Resonant atoms and molecules on the hexagonal diamond lattice at filling 1

Each site of the infinite hexagonal diamond lattice (puckered honeycomb layers, joined by axial bonds) holds any number of atoms a and molecules b, with n = n_a + 2n_b. A site has 3 layer bonds and 1 axial bond.
H = −Σ_layer K_ij − ½ Σ_axial K_ij + Σ u_i, with K_ij = a_i†a_j + ½b_i†b_j + h.c. and u = (3/2)n(n − 1) + (3/2)n_b − (3/8)(b†a² + h.c.).
Bound e, the lowest energy per site at mean density ⟨n⟩ = 1.

Bounds and percentage ranges are rounded outwards (lower ends down, upper ends up), and the tail's coefficients down. Gaps and other percentages come from the printed numbers.

Anderson's bound writes H as a sum of overlapping cluster Hamiltonians h, each at least its lowest level. A chemical potential handles the density: replacing u by v = u + n shifts e by 1. Each h conserves N = Σ n, so small N can be diagonalized (levels at or near the minimum are rounded down, to certified floors). For the tail of large N, h is bounded by a sum of one-site floors, since ±K_ij ≤ n_i + n_j, and b†a² + h.c. ≤ 4n_b + ¼n_a(n_a − 1) gives u ≥ −(45/32)n + (45/32)n².
A layer bond has h = −K₁₂ + (2/7)(v₁ + v₂). On |b, 0⟩, |a, a⟩, |a², 0⟩ (symmetrized) it is [19/14, 0, −(3/28)√2; 0, 4/7, −2; −(3/28)√2, −2, 10/7]. For N = 0…4 the lowest levels are 0, −0.714, −1.0492, −0.981, −0.504. For whole n the floor is (45/112)n² − (125/112)n ≥ n − 153/56 on each end, so h ≥ N − 153/28, which is at least −0.4643 from N = 5 on.
An axial bond has 1/2 times the h of a layer bond.
So e ≥ −1 + 3/2 × (−1.0492) + 1/2 × (−0.5246) ≥ −2.837.

For the star of bonds around a site, let h be 0.58u + 0.53n at the centre, plus the mean of 0.37u + 0.71n − 1.5K over its 3 layer neighbours, plus 0.05u + 0.15n − 0.25K for its axial neighbour. For N = 0…8 the lowest levels are 0, −0.534, −0.854, −1.044, −1.135, −1.143, −1.076, −0.938, −0.73, and none is below −0.453 from there to N = 11. For whole n the floor is 0.81562n² − 2.0357n ≥ 0.3n − 1.52008 on the centre, 0.17343n² − 0.43678n ≥ 0.3n − 0.77984 on each of 3 tips and 0.070312n² − 0.17032n ≥ 0.3n − 0.77816 on one tip, so h ≥ 0.3N − 4.63776, which is at least −1.0378 from N = 12 on. The stars add up to H with u replaced by u + 1.39n, so e ≥ −1.39 − 1.143 ≥ −2.533.

Trial states bound e from above. The best Gutzwiller product of one-site states that was found has probabilities P(0), P(1), … ≈ 0.274, 0.488, 0.204, 0.032, 0.002, <0.001, … with |⟨a⟩| = 0.97 and |⟨b⟩| = 0.03. From its unrounded amplitudes, on-site energy 0.9212 and hopping −3.2771 give e ≤ −2.355. Products of clusters of 2 sites, holding 1/3 of the layer bonds, give −2.367. Those of 3 sites, holding 4/9 of the layer bonds, give −2.372.

In the table, a cluster's bonds first have equal weights within a class, each with its share of its ends. Then each u, n and bond gets its own weight. The chemical potential is optimized for every entry. Sectors up to the listed N (lower for a row's smaller clusters) are certified one by one, on symmetric states, which hold the lowest level by Perron–Frobenius. Gaps from the reweighted bounds to −2.372 are relative to T = 3.28, the size of the hopping energy in the cluster product.
clusters | sites | N ≤ | states in the largest sector | e ≥ (equal) | e ≥ (reweighted) | gap | seconds
bonds | 2, 2 | 18 | 195 | −2.837 | −2.837 | 14% | 0.4
pairs of adjacent bonds of one class + axial bonds | 3, 2 | 8 | 158 | −2.691 | −2.679 | 9.4% | 0.2
stars | 5 | 13 | 9772 | −2.537 | −2.533 | 4.9% | 1

Once averaged over the lattice's symmetries, a state has the same ⟨n⟩, ⟨u⟩ and ⟨K⟩ throughout each class, and reweighting exploits that. The optimum of the equally weighted stars has these uncertified averages:
part | averages | its best share of the class's u or K
α: 1 site of degree 4 | ⟨n⟩ = 1.00, ⟨u⟩ = 0.83 | 0.59
β: 3 sites of degree 1 | ⟨n⟩ = 1.00, ⟨u⟩ = 0.77 | 0.37
γ: 1 site of degree 1 | ⟨n⟩ = 0.99, ⟨u⟩ = 0.71 | 0.04
3 layer bonds α–β | ⟨K⟩ = 1.91 | 1.00
1 axial bond α–γ | ⟨K⟩ = 1.87 | 1.00
After reweighting, ⟨u⟩ = 0.80 on sites, ⟨K⟩ = 1.91 on layer bonds and ⟨K⟩ = 1.89 on axial bonds. Leaving the weights of n or of u unoptimized gives −2.534 or −2.537. With all weights free, also making equivalent sites agree on every P(n) up to n = 4 adds nothing visible. At the reweighted optimum (−2.533) the 5-site cluster has N = 5, and P(n) ≈ 0.249, 0.524, 0.205, 0.021, 0.001, <0.001, … on a site of degree 4, against 0.271, 0.493, 0.204, 0.030, 0.002, <0.001, … in the cluster product. Thus −2.533 ≤ e ≤ −2.372, and the Gutzwiller bound is too high by 0.51% to 5.5% of T.

With the hopping scaled by s, using reweighted stars:
s | e ≥ | Gutzwiller e ≤
1/4 | −0.243 | −0.134
1/2 | −0.921 | −0.782
3/4 | −1.710 | −1.548
5/4 | −3.374 | −3.183
3/2 | −4.223 | −4.023
2 | −5.938 | −5.723
As e is concave in s, the true hopping energy at s = 1 is at least (−5.938 + 2.372)/1 = −3.566 and at most (−2.372 + 0.921)/0.5 = −2.902.